Moment hierarchy for the spin-5/2 Heisenberg model on a modulated face-centred cubic lattice, J = (0.4, 1)

Spins 5/2 sit on an infinite face-centred cubic lattice with a periodic pattern of couplings. Its 3D cell has four sites (A1 to A3, B), and A2(1,0,0) is A2 shifted by (1,0,0) cells. Each cell's 24 bonds form two symmetry classes:
class 1, J₁ = 0.4: A1–A2, A1–A2(1,0,0), A1–A2(0,−1,0), A1–A2(1,−1,0), A1–A3, A1–A3(1,0,0), A1–A3(0,0,−1), A1–A3(1,0,−1), A2–A3, A2–A3(0,1,0), A2–A3(0,0,−1), A2–A3(0,1,−1) (making a connected net)
class 2, J₂ = 1: A1–B, A1–B(0,−1,0), A1–B(0,0,−1), A1–B(0,−1,−1), A2–B, A2–B(−1,0,0), A2–B(0,0,−1), A2–B(−1,0,−1), A3–B, A3–B(−1,0,0), A3–B(0,−1,0), A3–B(−1,−1,0) (making a connected net)
H = Σ J Sᵢ·Sⱼ counts each bond once, with ħ = 1. Bound the ground-state energy per site, e.

Bounds and proved ranges are rounded outwards (lower ends down, upper ends up), and a tiny safety margin can shift even round values. Gaps and percentages come from the printed numbers.

Let c₁, c₂ be the means of ⟨S·S⟩ over each class. Then e = 1.2 c₁ + 3c₂. Adding angular momenta shows 3c₁ + 3c₂ ≥ −35/2 on a tetrahedron (A1, A2, A3, B) and 2c₁ + 6c₂ ≥ −34 on a square pyramid (A1, A2, A2(1,0,0), B, B(0,0,−1)). Multiplying by 0.1 and 0.45 and summing gives e ≥ −17.0500.

Any state bounds e from above. These repeat a unit along the given cell vectors, perhaps with commuting or disjoint gates on top, so that interval arithmetic can evaluate them on the infinite lattice.
optimized unit | repeated by | e ≤
four unentangled spins | (1,0,0) (0,1,0) (0,0,1) | −11.5625 + 10⁻⁶
four spins with 24 commuting gates exp(−iθSᶻSᶻ), one a bond, in local axes | (1,0,0) (0,1,0) (0,0,1) | −12.0808
two 6-site clusters | (1,1,−1) (1,0,1) (0,1,1) | −11.7726
two 6-site clusters joined by six 2-site gates | (1,1,−1) (1,0,1) (0,1,1) | −11.8459

The matrix ⟨P†Q⟩ over any list of operators is positive semidefinite in every state. A ground state averaged over symmetries keeps its energy, so entries can be equated under translations and 48 point operations, and many vanish or coincide by spin symmetries and time reversal. Optimizing over the remaining entries, or moments, is a semidefinite program, whose dual certificate is verified in interval arithmetic. Lists are centred on A1 and B, with 1 included, and reach is the sum of an operator's sites' distances from the centre, in bonds. For example, with A1, A2, B as sites 0 to 2, the matrix's real part, summed over components, includes
P \ Q | S₀ | S₁ | S₂ | iS₀×S₁ | iS₀×S₂
S₀ | 35/4 | c₁ | c₂ | −c₁ | −c₂
S₁ | c₁ | 35/4 | c₂ | c₁ | 0
S₂ | c₂ | c₂ | 35/4 | 0 | c₂
iS₀×S₁ | −c₁ | c₁ | 0 | 1225/16 − c₁ − ⟨(S₀·S₁)²⟩ | (35/4)c₂ − Re⟨(S₀·S₁)(S₀·S₂)⟩
iS₀×S₂ | −c₂ | 0 | c₂ | (35/4)c₂ − Re⟨(S₀·S₁)(S₀·S₂)⟩ | 1225/16 − c₂ − ⟨(S₀·S₂)²⟩

rung | operators added (how many at each centre) | moments | e ≥ | relative gap to −12.0808 | uncertified c₁, c₂ | seconds
1 | Sᵢ to reach 1 (13+13) | 10 | −16.1876 | 34% | 4.74, −7.29 | <0.1
2 | Sᵢ to reach 3 (147+147) | 89 | −16.1876 | 34% | 4.74, −7.29 | 0.4
3 | Sᵢ·Sⱼ on bonds to reach 3 (120+120) | 290 | −16.1876 | 34% | 4.74, −7.29 | 0.7
4 | Sᵢ×Sⱼ on bonds to reach 2 (36+36) | 356 | −12.6606 | 4.8% | 2.27, −5.13 | 2
5 | rank-2 SᵢSⱼ on bonds to reach 2 (36+36) | 356 | −12.6605 | 4.8% | 2.27, −5.13 | 1
6 | products of spins two steps apart to reach 2 (252+252) | 1314 | −12.3478 | 2.2% | 2.61, −5.16 | 6
7 | Sᵢ·Sⱼ on bonds to reach 4 (216+216); Sᵢ×Sⱼ on bonds to reach 4 (216+216); rank-2 SᵢSⱼ on bonds to reach 4 (216+216) | 3397 | −12.3439 | 2.2% | 2.64, −5.17 | 51
Rank 2 is the symmetric traceless part of the tensor product, and pairs two steps apart get all three products. The levels of a twelve-arm star require 12c₂ ≥ −77.5, but rungs 1, 2 and 3 have −87.48, −87.48 and −87.48. Rung 4 has −61.56. A * marks a valid bound from a solve that stopped short.

Starting from rung 6's −12.3478, each group of operators is either dropped or extended by one shell, and the extensions' gains were used to choose rung 7:
operators | e ≥ if dropped | next reach (how many) | moments | e ≥ if extended
Sᵢ | −15.1053 | not run | – | –
Sᵢ·Sⱼ on bonds | −12.7129 | 4 (216+216) | 1789 | −12.3478
Sᵢ×Sⱼ on bonds | −12.7143 | 3 (120+120) | 1991 | −12.3469*
rank-2 SᵢSⱼ on bonds | −12.3480 | 3 (120+120) | 1991 | −12.3478
products of spins two steps apart | −12.6605 | not run | – | –
Dropping Sᵢ costs most, 2.7575 or 1033% of that rung's gap.

Rung 7 raises the −17.0500 worked out above to −12.3439, with a separate certificate that isn't printed. So −12.3439 ≤ e ≤ −12.0808, which is 0.5183 to 0.7814 below the unentangled state's −11.5625. Minimizing and maximizing a mean under rung 6 and e ≤ −12.0808 bounds it too.
symmetry-averaged mean | rung 7, uncertified | best trial state | proved range
c₁ | 2.636 | 3.314 | 0.487 to 5.167 (valid, but the solve stopped short)
c₂ | −5.169 | −5.353 | −6.094 to −4.222
S·S on A1–A1(1,0,0) (2 steps) | 4.704 | not run | −3.805 to 6.237
S·S on A1–A1(0,1,0) (2 steps) | 4.737 | not run | 2.838 to 6.247
S·S on A1–A2(−1,0,0) (3 steps) | 2.604 | not run | 0.179 to 5.206 (valid, but the solve stopped short)
S·S on A1–B(0,1,0) (3 steps) | −4.816 | not run | −5.813 to −3.539

At other values of J₁, rung 6 and a state with commuting gates, its repeating unit and angles chosen afresh for each row, give these bounds, beside the rung's uncertified means:
J₁ | e ≥ | e ≤ | relative gap | c₁ | c₂ | S·S on A1–A1(1,0,0)
−0.2 | −23.0059 | −22.9517 | 0.24% | 6.21 | −6.43 | 6.17
0 | −19.2817 | −19.2245 | 0.30% | 6.20 | −6.43 | 6.16
0.2 | −15.5628 | −15.4997 | 0.41% | 6.19 | −6.43 | 6.13
0.6 | −12.0116 | −11.4419 | 5.0% | −0.79 | −3.53 | 3.38
0.8 | −12.8739 | −12.1362 | 6.1% | −1.91 | −2.77 | 2.75
1.2 | −15.6743 | −14.7573 | 6.2% | −2.63 | −2.07 | 3.54